Band minimum with Rashba spin–orbit coupling, in a centred rectangular lattice with plane group c2mm

A spin-½ particle in the infinite plane has H = p² + 0.6 p₁σy − 0.6 p₂σx + V, where p₁ and p₂ are the components of −i∇ along ∇x and across it (on the side of ∇y), and

V = −2 C₁
C₁ = cos x cos y

The coordinates are the phases bᵢ·r of the conventional cell's reciprocal basis, so ∇² = ∂x² + 2∂y², with energies in units of ħ²b₁²/2m. Reciprocal vectors G = (h, j) have integer entries with h + j even, and |G|² = h² + 2j². Bound its least energy E₁ over all Bloch vectors.

Bounds are rounded outwards (lower ones down, upper ones up), and squared distances are rounded up. Percentages come from the printed numbers.

Term by term, V ≥ v = −(2×1) = −2. First bound E₀, the least energy of p² + V, whose eigenfunction is positive and so fully symmetric.

function | t = p² | mean square
f₁ = 1 | 0 | 1
f₂ = cos x cos y | 3 | 1/4
f₃ = cos 2x | 4 | 1/2
f₄ = cos 2y | 8 | 1/2
f₅ = cos 2x cos 2y | 12 | 1/4

C₁f₁ = f₂
Vf₁ = −2 f₂
C₁f₂ = (1/4) f₁ + (1/4) f₃ + (1/4) f₄ + (1/4) f₅
Vf₂ = −0.5 f₁ − 0.5 f₃ − 0.5 f₄ − 0.5 f₅

Orthogonal to f₁ and f₂, p² + V ≥ t + v ≥ 4 − 2 = 2. So E = −0.332 is a lower bound if the Schur complement of p² + V − E on f₁ and f₂ is nonnegative. Each other function lowers that by at most the product of its couplings over t + v − E, which leaves [[a, b], [b, c]], with
a = 0.332
c = 0.833 − 0.125/2.332 − 0.125/6.332 − 0.0625/10.332 ≥ 0.7536
b = −0.5
As a > 0 and ac ≥ b², E₀ ≥ −0.332. From above, f₁ + u f₂ has energy (−u + 0.75 u²)/(1 + 0.25 u²), and u = 0.61 gives E₀ ≤ −0.302. More functions give −0.3203 ≤ E₀ ≤ −0.3202.

Without V the least energy is min [p² − 0.6 |p|] = −0.09, so E₁ ≥ −2.090. Multiplying the minimizing spinor plane wave by that eigenfunction gives E₁ ≤ E₀ − 0.09 ≤ −0.410. Completing squares, H = (p₁ + 0.3σy)² + (p₂ − 0.3σx)² − 0.18 + V. A gauge field, even a matrix one, can't bring the kinetic energy below that of the spinor's modulus, so this diamagnetic inequality gives E₁ ≥ E₀ − 0.18 ≥ −0.501. Or give a share s of p² to the spin terms and the rest to V, and add the two parts' least energies. These rows include the best of s = 0.1, 0.2, …, 0.9:

s | spin part ≥ | lattice part ≥ | E₁ ≥
0.2 | −0.450 | −0.393 | −0.843
0.4 | −0.225 | −0.502 | −0.727
0.6 | −0.150 | −0.682 | −0.832

V's symmetries, with the spin turned to match, and time reversal leave 1/4 of the zone, a quadrilateral with corners Γ = (0, 0), (1, 0), (1, 1/4) and (0, 3/4). Keep 86 spinor waves, and use H ≥ p² − 0.6 |p| − 2 on the rest, with |p| ≥ |G| − max |k|, in a Schur complement at energy 1.2, to get a lower matrix. Cut the domain into cells, and let μ be the lower matrix's least eigenvalue at k, which is at most the lowest band there. For any point c, μ − |k − c|² is concave in k, so its least value at the corners bounds the whole cell. With rounded entries, eight triangles give E₁ ≥ −0.480:

corners | μ there | c | squared distance to c | least difference
Γ, (1/4, 1/4), (0, 3/8) | −0.359, −0.413, −0.394 | (0.06, 0.21) | 0.092, 0.040, 0.059 | −0.453
Γ, (1/2, 0), (1/2, 1/8) | −0.359, −0.404, −0.392 | (0.3, 0.04) | 0.094, 0.044, 0.055 | −0.453
Γ, (1/2, 1/8), (1/2, 1/2) | −0.359, −0.392, −0.204 | (0.22, 0.19) | 0.121, 0.087, 0.271 | −0.480
(0, 3/8), (1/2, 1/2), (0, 3/4) | −0.394, −0.204, −0.164 | (0.07, 0.41) | 0.008, 0.202, 0.237 | −0.406
(1/4, 1/4), (1/2, 1/2), (0, 3/8) | −0.413, −0.204, −0.394 | (0.15, 0.3) | 0.015, 0.203, 0.034 | −0.428
(1/2, 0), (1, 0), (1/2, 1/8) | −0.404, −0.084, −0.392 | (0.5, 0.04) | 0.004, 0.254, 0.015 | −0.408
(1/2, 1/8), (1, 0), (1, 1/4) | −0.392, −0.084, −0.164 | (0.55, 0.14) | 0.003, 0.242, 0.227 | −0.395
(1/2, 1/8), (1, 1/4), (1/2, 1/2) | −0.392, −0.164, −0.204 | (0.52, 0.19) | 0.009, 0.238, 0.193 | −0.402

Ritz's value at about (0.307, 0), found by the bisection below, gives E₁ ≤ −0.433647. The slack is the distance to the best upper bound, as a share of E₀ − E₁ ≈ 0.113. Now bisect the worst cell repeatedly, each half keeping its parent's bound if that is better. Here the corner values and distances aren't rounded.

method | E₁ ≥ | slack | time
diamagnetic | −0.501 | 60% | –
sharing, s = 0.4 | −0.727 | 260% | –
two triangles | −0.647 | 189% | 14 ms
eight triangles | −0.478 | 39% | 80 ms
30 triangles | −0.43453 | 0.78% | 0.3 s
120 triangles | −0.433648 | 0.00088% | 1.3 s

So −0.433648 ≤ E₁ ≤ −0.433647. At Γ the band is at least −0.359, so the minimum isn't there. The spin terms gain between 1.25 and 1.27 times what they do without V. At other couplings:

spin–orbit terms times | E₀ − E₁ | without V | a near-best k
0.5 | [0.028, 0.029] | 0.023 | (0.15, 0)
1 | [0.113, 0.114] | 0.090 | (0.31, 0)
1.5 | [0.259, 0.260] | 0.203 | (0.47, 0)